# Decoupling the two spins with squares of Cholesky vectors: one C–S σ bond and two lone pairs of ethanethiol

Ethanethiol (C₂H₆S, SMILES CCS, with its heavy atoms numbered from the left). Bond lengths in Å: C2–S 1.83. We keep 6 electrons in 4 localized RHF/def2-SVP orbitals, and freeze the other 28. Filled in the mean field: 1 = sp(S), 2 = p(S), 3 = σ(C2–S). Empty: 4 = σ*(C2–S). The exchange integrals (pq|pq) listed below are rounded up, to keep the repulsion positive.

H = Σ h_pq E_pq + ½ Σ (pq|rs) (E_pq E_rs − δ_qr E_ps), where E_pq = a†_p↑ a_q↑ + a†_p↓ a_q↓. It is defined by these rounded integrals, in millihartree, with h_pq = h_qp and (pq|rs) = (qp|rs) = (rs|pq). Any others are zero.
h11 = −2759, h22 = −2414, h33 = −2742, h44 = −1967, h12 = −1, h13 = −213, h14 = 93, h23 = −6, h24 = −4, h34 = 249
(11|11) = 574, (11|22) = 454, (11|33) = 363, (11|44) = 367, (22|22) = 470, (22|33) = 389, (22|44) = 366, (33|33) = 607, (33|44) = 521, (44|44) = 506
(12|12) = 82, (13|13) = 21, (14|14) = 41, (23|23) = 25, (24|24) = 19, (34|34) = 128
(11|13) = 3, (11|14) = 18, (11|24) = 1, (11|34) = −89, (22|13) = 18, (22|14) = −12, (22|23) = 1, (22|24) = 1, (22|34) = −74, (33|13) = 35, (33|14) = −59, (33|23) = 2, (33|24) = 1, (33|34) = 32, (44|13) = 17, (44|14) = −38, (44|23) = 1, (44|24) = 1, (44|34) = 53
(12|23) = 21, (12|24) = −16, (13|14) = −26, (13|34) = −14, (14|34) = −10, (23|24) = −19

Proved bounds are rounded outwards, and the gaps between them come from the printed numbers. Means, estimates and other approximate numbers below are rounded one at a time, so a list of them can miss its exact total in the last digit, and one that shows as zero may just be small. The bounds and gains that are used to compare choices come from unrounded coefficients, so a proof with rounded ones can differ from them. Choices that are combined are tuned again together, so their gains do not simply add.

The aim is to bound the lowest energy E of 6 electrons from below. Every level has a state with three electrons of each spin. One spin then has 4 states, against 16 for both together. So the plan is to pay for the repulsion between opposite spins with squares, and to solve what is left for each spin exactly.

## A trial state

H is small enough to diagonalize numerically, so we use the ground state and its energy to choose a short trial state, allowing up to seven configurations and 26 determinants in all. For an upper bound, mix these configurations, where |↑2↓2⟩ means a†_1↑ a†_2↑ a†_2↓ a†_3↓ a†_4↑ a†_4↓ acting on the vacuum, and so on:
φ1 = |2220⟩
φ2 = |2202⟩
φ3 = |↑2↓2⟩ − |↓2↑2⟩
φ4 = |0222⟩
The determinant |2220⟩ has the energy −2·2759 − 2·2414 − 2·2742 + 574 + 470 + 607 + 4·454 + 4·363 + 4·389 − 2·82 − 2·21 − 2·25 = −9611. By the Slater–Condon rules, the lower triangle of ⟨φi|H + 9611|φj⟩ is
φ1: 0
φ2: 128, 1345
φ3: 20, −302, 2640
φ4: 41, 21, −238, 1708
Take ψ = 50 φ1 − 5 φ2 − φ3 − φ4. Then ⟨ψ|H + 9611|ψ⟩ = −35413 and ⟨ψ|ψ⟩ = 2528, so E ≤ −9611 − 35413/2528 ≤ −9625.0.

## The repulsion between the spins

For one spin, let δn1 be the occupation of orbital 1 less its value in φ1, let T12 = a†_1 a_2 + a†_2 a_1, and so on, and let X_pq be δn_p for p = q and T_pq for p < q. Then
H = −4063 + H↑ + H↓ + C, with C = Σ (pq|rs) X_pq↑ X_rs↓.
Here H↑ has all the terms that act only on up electrons, along with the mean field of the down electrons in φ1, and likewise H↓. Eliminate δn4, since the δn add up to zero, and factorize C by Cholesky's method, each time taking the largest remaining diagonal element among the T that excite φ1. With the vectors rounded, and their weights lowered to keep the rest positive,
C = 127 L1↑ L1↓ + 39 L2↑ L2↓ + 18 L3↑ L3↓ + C′
L1 = T34 − 1.11 δn1 − 0.99 δn2 − 0.16 δn3 − 0.11 T13 − 0.08 T14
L2 = T14 + 1.11 δn1 + 0.4 δn2 − 0.56 δn3 − 0.67 T13
L3 = T24 − 0.84 T12 − T23
Exact elimination shows that the matrix of C′ is positive too, so C′ is a sum of more such terms.

## The plain squares

The square (L↑ + L↓)² shows that L↑ L↓ ≥ −½ L↑² − ½ L↓². Using this for every term cancels the repulsion within each spin too, and leaves each spin the one-electron operator
F = −2868 − 336 δn1 − 86 δn2 − 414.5 δn3 + 194 δn4 − T12 − 125.5 T13 + 12 T14 − 1.5 T23 + T24 − 33 T34
Its lowest eigenvalue, rounded down and checked in exact arithmetic, gives Onsager's bound, E ≥ −4063 − 2·2870.5 = −9804, which is about 179.0 below the upper bound. In φ1, each T_ia from a filled to an empty orbital has ⟨T_ia²⟩ = 1, so these squares have the mean Σ (ia|ia) = 41 + 19 + 128 = 188.

## Squares that nearly vanish

Let A be the anti-Hermitian partner of L, with a†_i a_a − a†_a a_i in place of each such T_ia, and no other terms. Then L + A annihilates φ1. For any w > 0 and any y,
w |L↑ + y A↑ + L↓/4w|² = ½ L↑ L↓ + w |L↑ + y A↑|² + L↓²/16w,
where |B|² = B†B, and the same square with the spins exchanged pays for the other half. The plain square has w = ¼ and y = 0. With y near 1, a larger w lowers φ1 less, but lowers the state that L excites more. Suppose that L has the weight K, and that the state excited by its first T lies Δ above φ1 in F. If nothing else mattered, the best values would be w = √(Δ² + K²)/4K and y = Δ/√(Δ² + K²), and would raise the bound by K + Δ − √(Δ² + K²).

That estimate takes each vector alone, and ignores all other states and terms. The last column is what each really adds to those above it, with every w and y tuned (computed, not proved).

| vector | K | Δ | estimated w | estimated gain | computed gain |
| --- | --- | --- | --- | --- | --- |
| L1 | 127 | 608.5 | 1.2 | 113.9 | 101.3 |
| L2 | 39 | 530 | 3.4 | 37.6 | 44.9 |
| L3 | 18 | 280 | 3.9 | 17.4 | 17.7 |

Treat L1, L2 and L3, and keep the plain squares for the rest. Each spin is then left with the matrix F − Σ K (w |L + y A|² + L²/16w − ½ L²). Rounding can spoil the best w and y, so for a proof we tune them three times, with different safety margins, and keep the best rounded set.
Tuning gives (w, y) = (0.86, 0.97) for L1, (w, y) = (1.05, 1.09) for L2 and (w, y) = (1.44, 1.03) for L3. With one spin's occupations written in a row, the diagonal elements of its matrix are then about
1110: −2788, 1101: −2667, 1011: −2774, 0111: −2623
Its lowest eigenvector has a weight of about 0.94 on the mean field, and its lowest eigenvalue is at least −2788.6. So E ≥ −4063 − 2·2788.6 = −9640.2.

The lower bound is at most 15.2 below the upper bound. Evaluating each nonnegative part in ψ shows where that slack lies.

| part | slack |
| --- | --- |
| the squares for L1 | 2.1 |
| the squares for L2 | 5.1 |
| the squares for L3 | 2.0 |
| the plain squares for the rest of C | 4.3 |
| each spin's matrix, above its lowest eigenvalue | 1.7 |

We also tried measuring each X in the squares from a new centre, found by a numerical search. A proof with the new centres raises the bound by only about 1.2, so keep the simpler one.

## Result

So −9640.2 ≤ E ≤ −9625.0 is proved for this Hamiltonian. The window is 15.2 millihartree wide, against the 14 by which the upper bound lies below the mean-field determinant. Diagonalizing in floating point gives E ≈ −9625.3, which isn't part of the proof.

# The same method for one C–S σ bond and two lone pairs of ethanethiol with its C2–S bond stretched to 2.50 Å

Ethanethiol (C₂H₆S, SMILES CCS, with its heavy atoms numbered from the left), with its C2–S bond stretched from 1.83 to 2.50 Å. We keep 6 electrons in 4 localized RHF/def2-SVP orbitals, and freeze the other 28. Filled in the mean field: 1 = s(S), 2 = p(S), 3 = σ(C2–S). Empty: 4 = σ*(C2–S). The exchange integrals (pq|pq) listed below are rounded up, to keep the repulsion positive.

H = Σ h_pq E_pq + ½ Σ (pq|rs) (E_pq E_rs − δ_qr E_ps), where E_pq = a†_p↑ a_q↑ + a†_p↓ a_q↓. It is defined by these rounded integrals, in millihartree, with h_pq = h_qp and (pq|rs) = (qp|rs) = (rs|pq). Any others are zero.
h11 = −2750, h22 = −2318, h33 = −2194, h44 = −1735, h12 = −1, h13 = −151, h14 = 57, h23 = −2, h24 = −3, h34 = 368
(11|11) = 564, (11|22) = 458, (11|33) = 354, (11|44) = 311, (22|22) = 468, (22|33) = 348, (22|44) = 301, (33|33) = 433, (33|44) = 408, (44|44) = 464
(12|12) = 88, (13|13) = 41, (14|14) = 36, (23|23) = 20, (24|24) = 12, (34|34) = 129
(11|13) = −9, (11|14) = 12, (11|24) = 1, (11|34) = −113, (22|13) = 11, (22|14) = −6, (22|24) = 1, (22|34) = −95, (33|13) = 40, (33|14) = −34, (33|34) = −4, (44|13) = 22, (44|14) = −26, (44|34) = 72
(12|23) = 13, (12|24) = −9, (13|14) = −37, (13|34) = −3, (14|34) = −6, (23|24) = −14, (24|34) = −1

The aim is to bound the lowest energy E of 6 electrons from below. Every level has a state with three electrons of each spin. One spin then has 4 states, against 16 for both together.

## A trial state

H is small enough to diagonalize numerically, so we use the ground state and its energy to choose a short trial state, allowing up to seven configurations and 26 determinants in all. For an upper bound, mix these configurations, where |↑2↓2⟩ means a†_1↑ a†_2↑ a†_2↓ a†_3↓ a†_4↑ a†_4↓ acting on the vacuum, and so on:
φ1 = |2220⟩
φ2 = |2202⟩
φ3 = |↑2↓2⟩ − |↓2↑2⟩
φ4 = |22↑↓⟩ − |22↓↑⟩
φ5 = |0222⟩
The determinant |2220⟩ has the energy −2·2750 − 2·2318 − 2·2194 + 564 + 468 + 433 + 4·458 + 4·354 + 4·348 − 2·88 − 2·41 − 2·20 = −8717. By the Slater–Condon rules, the lower triangle of ⟨φi|H + 8717|φj⟩ is
φ1: 0
φ2: 129, 615
φ3: 12, −202, 1902
φ4: −2, 150, −24, 792
φ5: 36, 41, −104, 74, 1494
Take ψ = 50 φ1 − 11 φ2 − φ3 + 2 φ4 − φ5. Then ⟨ψ|H + 8717|ψ⟩ = −76671 and ⟨ψ|ψ⟩ = 2632, so E ≤ −8717 − 76671/2632 ≤ −8746.1.

## The repulsion between the spins

For one spin, let δn1 be the occupation of orbital 1 less its value in φ1, let T12 = a†_1 a_2 + a†_2 a_1, and so on, and let X_pq be δn_p for p = q and T_pq for p < q. Then
H = −3785 + H↑ + H↓ + C, with C = Σ (pq|rs) X_pq↑ X_rs↓.
Eliminate δn4, since the δn add up to zero, and factorize C by Cholesky's method, each time taking the largest remaining diagonal element among the T that excite φ1. With the vectors rounded, and their weights lowered to keep the rest positive,
C = 128 L1↑ L1↓ + 35 L2↑ L2↓ + 11 L3↑ L3↓ + C′
L1 = T34 − 1.43 δn1 − 1.29 δn2 − 0.59 δn3 − 0.02 T13 − 0.05 T14 − 0.01 T24
L2 = T14 + 0.81 δn1 + 0.33 δn2 − 0.33 δn3 − 1.04 T13 + 0.01 T34
L3 = T24 − 0.07 δn1 − 0.05 δn2 − 0.06 δn3 − 0.75 T12 − 0.01 T14 − 1.17 T23 + 0.02 T34
Exact elimination shows that the matrix of C′ is positive too, so C′ is a sum of more such terms.

## The plain squares

The square (L↑ + L↓)² shows that L↑ L↓ ≥ −½ L↑² − ½ L↓². Using this for every term cancels the repulsion within each spin too, and leaves each spin the one-electron operator
F = −2554.5 − 362.5 δn1 − 64 δn2 − 235.5 δn3 − 15.5 δn4 − T12 − 86 T13 + 14 T14 − 1.5 T23 + 0.5 T24 − 64.5 T34
Its lowest eigenvalue, rounded down and checked in exact arithmetic, gives Onsager's bound, E ≥ −3785 − 2·2575.9 = −8936.8, which is about 190.7 below the upper bound. In φ1, each T_ia from a filled to an empty orbital has ⟨T_ia²⟩ = 1, so these squares have the mean Σ (ia|ia) = 36 + 12 + 129 = 177.

## Squares that nearly vanish

The last column is what each really adds to those above it, with every w and y tuned (computed, not proved).

| vector | K | Δ | estimated w | estimated gain | computed gain |
| --- | --- | --- | --- | --- | --- |
| L1 | 128 | 220 | 0.5 | 93.5 | 62.3 |
| L2 | 35 | 347 | 2.5 | 33.2 | 53.4 |
| L3 | 11 | 48.5 | 1.1 | 9.8 | 4.9 |

Treat L1, L2 and L3, and keep the plain squares for the rest.
Tuning gives (w, y) = (0.3, 0.82) for L1, (w, y) = (0.64, 1.57) for L2 and (w, y) = (0.28, 0.64) for L3. With one spin's occupations written in a row, the diagonal elements of its matrix are then about
1110: −2509, 1101: −2435, 1011: −2514, 0111: −2358
Its lowest eigenvector has a weight of about 0.52 on the mean field, and its lowest eigenvalue is at least −2515.6. So E ≥ −3785 − 2·2515.6 = −8816.2.

The lower bound is at most 70.1 below the upper bound.

| part | slack |
| --- | --- |
| the squares for L1 | 18.8 |
| the squares for L2 | 21.7 |
| the squares for L3 | 6.6 |
| the plain squares for the rest of C | 5.8 |
| each spin's matrix, above its lowest eigenvalue | 17.1 |
| rounding of the total and of the rows above | 0.1 |

## Recentring

Each spin can now move away from the mean field without paying for the repulsion between the two spins' displacements. To make it pay, measure each X from a new centre x. Then
C = Σ (pq|rs) [(X↑ − x)_pq (X↓ − x)_rs + x_pq (X↑ + X↓ − x)_rs].
Treat the first term as before, with the same A, and give each spin its own linear term and half of the constant. The best centres are the means of the X in the lowest state, or mixture of states, that results.

In the present eigenvector, the largest means are about 0.48 for δn4, −0.80 for T24 and 0.54 for T34. A numerical search leads to the centres −0.01 for δn1, −0.04 for δn2, −0.08 for δn3, 0.13 for δn4, −0.02 for T12, 0.06 for T13, 0.01 for T14, 0.05 for T23, 0.04 for T24 and −0.02 for T34.
Tuning gives (w, y) = (0.4, 0.83) for L1, (w, y) = (0.59, 1) for L2 and (w, y) = (0.45, 0.91) for L3. With one spin's occupations written in a row, the diagonal elements of its matrix are then about
1110: −2496, 1101: −2457, 1011: −2491, 0111: −2259
Its lowest eigenvector has a weight of about 1.00 on the mean field, and its lowest eigenvalue is at least −2496. So E ≥ −3785 − 2·2496 = −8777.

The lower bound is at most 30.9 below the upper bound.

| part | slack |
| --- | --- |
| the squares for L1 | 8.0 |
| the squares for L2 | 9.9 |
| the squares for L3 | 4.0 |
| the plain squares for the rest of C | 6.4 |
| each spin's matrix, above its lowest eigenvalue | 2.6 |

## Result

So −8777.0 ≤ E ≤ −8746.1 is proved for this Hamiltonian. The window is 30.9 millihartree wide, against the 29.1 by which the upper bound lies below the mean-field determinant. Diagonalizing in floating point gives E ≈ −8746.8, which isn't part of the proof.

# The same method for one C–S σ bond and one S–H σ bond of methanethiol with its H3–C–S–H6 dihedral at 90°

Methanethiol (CH₄S, SMILES CS), turned about its C–S bond so that the dihedral H3–C–S–H6 is 90° (from 61°). Bond lengths in Å: C–S 1.82; S–H6 1.33. We keep 4 electrons in 4 localized RHF/6-31G* orbitals, and freeze the other 22. Filled in the mean field: 1 = σ(S–H6), 2 = σ(C–S). Empty: 3 = σ*(C–S), 4 = σ*(S–H6). The exchange integrals (pq|pq) listed below are rounded up, to keep the repulsion positive.

H = Σ h_pq E_pq + ½ Σ (pq|rs) (E_pq E_rs − δ_qr E_ps), where E_pq = a†_p↑ a_q↑ + a†_p↓ a_q↓. It is defined by these rounded integrals, in millihartree, with h_pq = h_qp and (pq|rs) = (qp|rs) = (rs|pq). Any others are zero.
h11 = −2034, h22 = −1990, h33 = −1236, h44 = −1251, h12 = −140, h13 = 60, h14 = −68, h23 = 94, h24 = −57, h34 = 25
(11|11) = 637, (11|22) = 352, (11|33) = 338, (11|44) = 548, (22|22) = 613, (22|33) = 521, (22|44) = 346, (33|33) = 498, (33|44) = 333, (44|44) = 527
(12|12) = 14, (13|13) = 15, (14|14) = 134, (23|23) = 127, (24|24) = 14, (34|34) = 16
(11|12) = 16, (11|13) = −10, (11|14) = −43, (11|23) = −68, (11|24) = 27, (11|34) = −15, (22|12) = 18, (22|13) = −28, (22|14) = 61, (22|23) = 30, (22|24) = 10, (22|34) = −15, (33|12) = 9, (33|13) = −18, (33|14) = 58, (33|23) = 45, (33|24) = 3, (33|34) = −7, (44|12) = 7, (44|13) = −3, (44|14) = −51, (44|23) = −66, (44|24) = 17, (44|34) = −6
(12|13) = −12, (12|14) = 7, (12|23) = −6, (12|24) = 11, (12|34) = −11, (13|14) = −6, (13|23) = −4, (13|24) = −10, (13|34) = 12, (14|23) = −24, (14|24) = −5, (14|34) = 6, (23|24) = −6, (23|34) = −5, (24|34) = −13

The aim is to bound the lowest energy E of 4 electrons from below. Every level has a state with two electrons of each spin. One spin then has 6 states, against 36 for both together.

## A trial state

H is small enough to diagonalize numerically, so we use the ground state and its energy to choose a short trial state, allowing up to seven configurations and 26 determinants in all. For an upper bound, mix these configurations, where |↑↓02⟩ means a†_1↑ a†_2↓ a†_4↑ a†_4↓ acting on the vacuum, and so on:
φ1 = |2200⟩
φ2 = |0202⟩
φ3 = |2020⟩
φ4 = |↑↑↓↓⟩ − 2|↑↓↑↓⟩ + |↑↓↓↑⟩ + |↓↑↑↓⟩ − 2|↓↑↓↑⟩ + |↓↓↑↑⟩
φ5 = |↑↓02⟩ − |↓↑02⟩
φ6 = |↑↓20⟩ − |↓↑20⟩
The determinant |2200⟩ has the energy −2·2034 − 2·1990 + 637 + 613 + 4·352 − 2·14 = −5418. By the Slater–Condon rules, the lower triangle of ⟨φi|H + 5418|φj⟩ is
φ1: 0
φ2: 134, 1432
φ3: 127, 0, 1335
φ4: −144, −78, −78, 17538
φ5: 10, −206, 0, 30, 2850
φ6: 8, 0, −204, 36, 32, 2724
Take ψ = 100 φ1 − 9 φ2 − 9 φ3 + φ4 − φ5 − φ6. Then ⟨ψ|H + 5418|ψ⟩ = −259601 and ⟨ψ|ψ⟩ = 10178, so E ≤ −5418 − 259601/10178 ≤ −5443.5.

## The repulsion between the spins

For one spin, let δn1 be the occupation of orbital 1 less its value in φ1, let T12 = a†_1 a_2 + a†_2 a_1, and so on, and let X_pq be δn_p for p = q and T_pq for p < q. Then
H = −1954 + H↑ + H↓ + C, with C = Σ (pq|rs) X_pq↑ X_rs↓.
Eliminate δn4, since the δn add up to zero, and factorize C by Cholesky's method, each time taking the largest remaining diagonal element among the T that excite φ1. With the vectors rounded, and their weights lowered to keep the rest positive,
C = 132 L1↑ L1↓ + 122 L2↑ L2↓ + 14 L3↑ L3↓ + 6 L4↑ L4↓ + C′
L1 = T14 + 0.06 δn1 + 0.84 δn2 + 0.81 δn3 + 0.05 T12 − 0.04 T13 − 0.18 T23 − 0.04 T24 + 0.04 T34
L2 = T23 + 0.94 δn2 + 1.06 δn3 − 0.04 T12 − 0.04 T13 − 0.06 T24 − 0.03 T34
L3 = T13 − 0.46 δn1 − 1.09 δn2 − 0.38 δn3 − 0.82 T12 − 0.05 T14 − 0.72 T24 + 0.83 T34
L4 = T24 + 0.93 δn1 − 1.1 δn2 − 0.95 δn3 + 0.44 T12 − 0.07 T13 − 0.04 T14 + 0.06 T23 − 0.76 T34
Exact elimination shows that the matrix of C′ is positive too, so C′ is a sum of more such terms.

## The plain squares

The square (L↑ + L↓)² shows that L↑ L↓ ≥ −½ L↑² − ½ L↓². Using this for every term cancels the repulsion within each spin too, and leaves each spin the one-electron operator
F = −1877 − 456 δn1 − 444 δn2 + 154 δn3 + 191.5 δn4 − 84.5 T12 − 2 T13 + 3.5 T14 − 7 T23 + 2.5 T24 − 22.5 T34
Its lowest eigenvalue, rounded down and checked in exact arithmetic, gives Onsager's bound, E ≥ −1954 − 2·1877.2 = −5708.4, which is about 264.9 below the upper bound. In φ1, each T_ia from a filled to an empty orbital has ⟨T_ia²⟩ = 1, so these squares have the mean Σ (ia|ia) = 15 + 134 + 127 + 14 = 290.

## Squares that nearly vanish

The last column is what each really adds to those above it, with every w and y tuned (computed, not proved).

| vector | K | Δ | estimated w | estimated gain | computed gain |
| --- | --- | --- | --- | --- | --- |
| L1 | 132 | 647.5 | 1.3 | 118.7 | 120.8 |
| L2 | 122 | 598 | 1.3 | 109.7 | 104.3 |
| L3 | 14 | 610 | 10.9 | 13.8 | 19.7 |
| L4 | 6 | 635.5 | 26.5 | 6.0 | 4.8 |

Treat L1, L2, L3 and L4, and keep the plain squares for the rest.
Tuning gives (w, y) = (0.99, 0.95) for L1, (w, y) = (0.95, 0.98) for L2, (w, y) = (1.46, 1.03) for L3 and (w, y) = (1.19, 0.99) for L4. With one spin's occupations written in a row, the diagonal elements of its matrix are then about
1100: −1752, 1010: −1669, 0110: −1491, 1001: −1455, 0101: −1644, 0011: −1658
Its lowest eigenvector has a weight of about 1.00 on the mean field, and its lowest eigenvalue is at least −1752.4. So E ≥ −1954 − 2·1752.4 = −5458.8.

The lower bound is at most 15.3 below the upper bound.

| part | slack |
| --- | --- |
| the squares for L1 | 2.0 |
| the squares for L2 | 2.5 |
| the squares for L3 | 2.3 |
| the squares for L4 | 0.9 |
| the plain squares for the rest of C | 4.9 |
| each spin's matrix, above its lowest eigenvalue | 2.8 |
| rounding of the total and of the rows above | −0.1 |

We also tried measuring each X in the squares from a new centre, found by a numerical search. A proof with the new centres doesn't raise the bound, so keep the simpler one.

## Result

So −5458.8 ≤ E ≤ −5443.5 is proved for this Hamiltonian. The window is 15.3 millihartree wide, against the 25.5 by which the upper bound lies below the mean-field determinant. Diagonalizing in floating point gives E ≈ −5444.2, which isn't part of the proof.